Weighted clusters for the spin-1/2 Heisenberg model on the rhombus-decorated honeycomb lattice

Spins 1/2 sit on the infinite honeycomb lattice with every bond replaced by two paths of two bonds. Its 2D cell has eight sites (A1, A2, B1 to B6), and B1(1,0) is B1 shifted by (1,0) cells. Each cell's twelve bonds are equivalent, with J = 1: A1–B1, A1–B2, A1–B3, A1–B4, A1–B5, A1–B6, A2–B1(1,0), A2–B2(1,0), A2–B3, A2–B4(0,1), A2–B5, A2–B6(0,1).
H = Σ J Sᵢ·Sⱼ counts each bond once, with ħ = 1. Bound the ground-state energy per site, e.

Bounds are rounded outwards (lower ones down, upper ones up), and a tiny safety margin can shift even round values. Unless stated otherwise, gaps and percentages come from the printed numbers.

Let c be the mean of ⟨S·S⟩ over the bonds. Then e = 1.5 c. Adding angular momenta shows 6c ≥ −2 on a six-arm star (A1, B1, B2, B3, B4, B5, B6). Multiplying by 0.25 gives e ≥ −0.5000.

Any state bounds e from above. These repeat a unit along the given cell vectors, perhaps with commuting or disjoint gates on top, so that interval arithmetic can evaluate them on the infinite lattice.
optimized unit | repeated by | e ≤
eight unentangled spins | (1,0) (0,1) | −0.375 + 10⁻⁶
eight spins with 12 commuting gates exp(−iθSᶻSᶻ), one a bond, in local axes | (1,0) (0,1) | −0.4801
one 16-site cluster | (1,0) (1,−2) | −0.4618
one 16-site cluster joined by three 4-site gates | (1,0) (1,−2) | −0.4879

For Anderson's cluster bound, spread one cell's total coupling, 12 for c, over the matching terms in a cluster, to make an operator W. Averaged over its symmetry copies, ⟨W⟩ = 8e in the ground state, so e ≥ λ/8 for its lowest eigenvalue λ. The weights can be tuned, and other terms added with weights that cancel over equivalent places, since neither changes that average. These are six of 49 clusters tried with tuned weights, each the best trade-off of bound and simplicity in its size range, except V, picked as a weaker contrast:
I, A1 with four of its six neighbours: A1, B3, B4, B5, B6
II, A1 with its six neighbours: A1, B1, B2, B3, B4, B5, B6
III, A1 with its six neighbours and two further sites: A1, B1, B3, B4, B2, B5, B6, A2, A2(0,−1)
IV, a square with its eight neighbours: A1, B3, A2, B5, B1, B2, B4, B6, B1(1,0), B2(1,0), B4(0,1), B6(0,1)
V, a dodecagon: A1, B1, A2(−1,0), B5(−1,0), A1(−1,0), B6(−1,0), A2(−1,−1), B1(0,−1), A1(0,−1), B5(0,−1), A2(0,−1), B6
VI, a square with its eight neighbours and two further sites: A1, B3, A2, B5, B4, B4(0,1), B6, B6(0,1), B1, B1(1,0), B2, B2(1,0), A1(0,1), A2(0,−1)

The table has certified lower bounds on e, with the number of free weights in brackets. The gap is from a row's best bound to the best trial state's energy, relative to that energy's magnitude, 0.4879.
cluster | sites | bonds | equal weights | tuned weights | added pair terms | added four-site terms | gap | seconds
I | 5 | 4 | −0.5626 | none free | none free | none free | 15% | <0.1
II | 7 | 6 | −0.5001 | none free | none free | none free | 2.5% | <0.1
III | 9 | 10 | −0.5741 | −0.5001 (2) | −0.5001 (6) | −0.5001 (49) | 2.5% | 0.3
IV | 12 | 12 | −0.4965 | −0.4960 (1) | −0.4930 (4) | −0.4929 (23) | 1.0% | 1
V | 12 | 12 | −0.6735 | none free | none free | none free | 38% | 0.1
VI | 14 | 16 | −0.5425 | −0.4958 (3) | −0.4904 (15) | not run | 0.51% | 2
On VI, tuned weights close 86% of the gap from −0.5425 and added pair terms 9.9%. The 9 sites of III beat the 12 of V by 0.1734.

Number the sites of IV from 1 to 12. Each row's terms share its weight evenly.
for | terms | equal weight | mean in a ground state of that W | tuned weight
c | 1–2, 1–4, 2–3, 3–4 | 4 | −0.316 | 4.4
c | 1–5, 1–6, 1–7, 1–8, 3–9, 3–10, 3–11, 3–12 | 8 | −0.339 | 7.6
Equal weights let c be −0.339 on 1–5 but −0.316 on the equivalent 1–2. Tuning gives these two terms the weights 0.95 and 1.1, and both means become −0.331 in a mixture of the tuned W's lowest states. For total Sᶻ = 2, 3, 4, 5, 6, W's lowest levels are −3.9680, −3.9680, −3.9680, −0.7358, 3.0000, and no other sector goes below the least of them. With these rounded weights, interval Cholesky factorization proves W ≥ −3.9680, so e ≥ −0.4960.

That optimum still tells apart operators that the lattice makes equivalent. Added terms equalize the sets (a) and (b) in turn, each the best of up to four tried, using two of the three further free weights.
set | added terms | mean just before its turn | weight
(a) | S·S on 2–6, 2–7, 2–10, 2–11, 4–5, 4–8, 4–9, 4–12 | 0.239 | −1.47
(a) | S·S on 5–8, 6–7, 9–12, 10–11 | 0.250 | 1.47
(b) | S·S on 2–5, 2–8, 2–9, 2–12, 4–6, 4–7, 4–10, 4–11 | 0.238 | −0.99
(b) | S·S on 5–7, 6–8, 9–11, 10–12 | 0.247 | 0.99
The two earlier weights are now 4.49, 7.51. With this rounding, W ≥ −3.9438, so e ≥ −0.4930, a gain of 0.003. With unrounded weights, the two steps bring 93% and 7% of the gain.

The best lower bound is the table's entry for VI with added pair terms, whose certificate isn't printed. So −0.4904 ≤ e ≤ −0.4879, which is 0.1129 to 0.1154 below the unentangled state's −0.375. Quantum Monte Carlo on 800 sites at temperature 1/40 gives an uncertified −0.4887 ± 0.0001.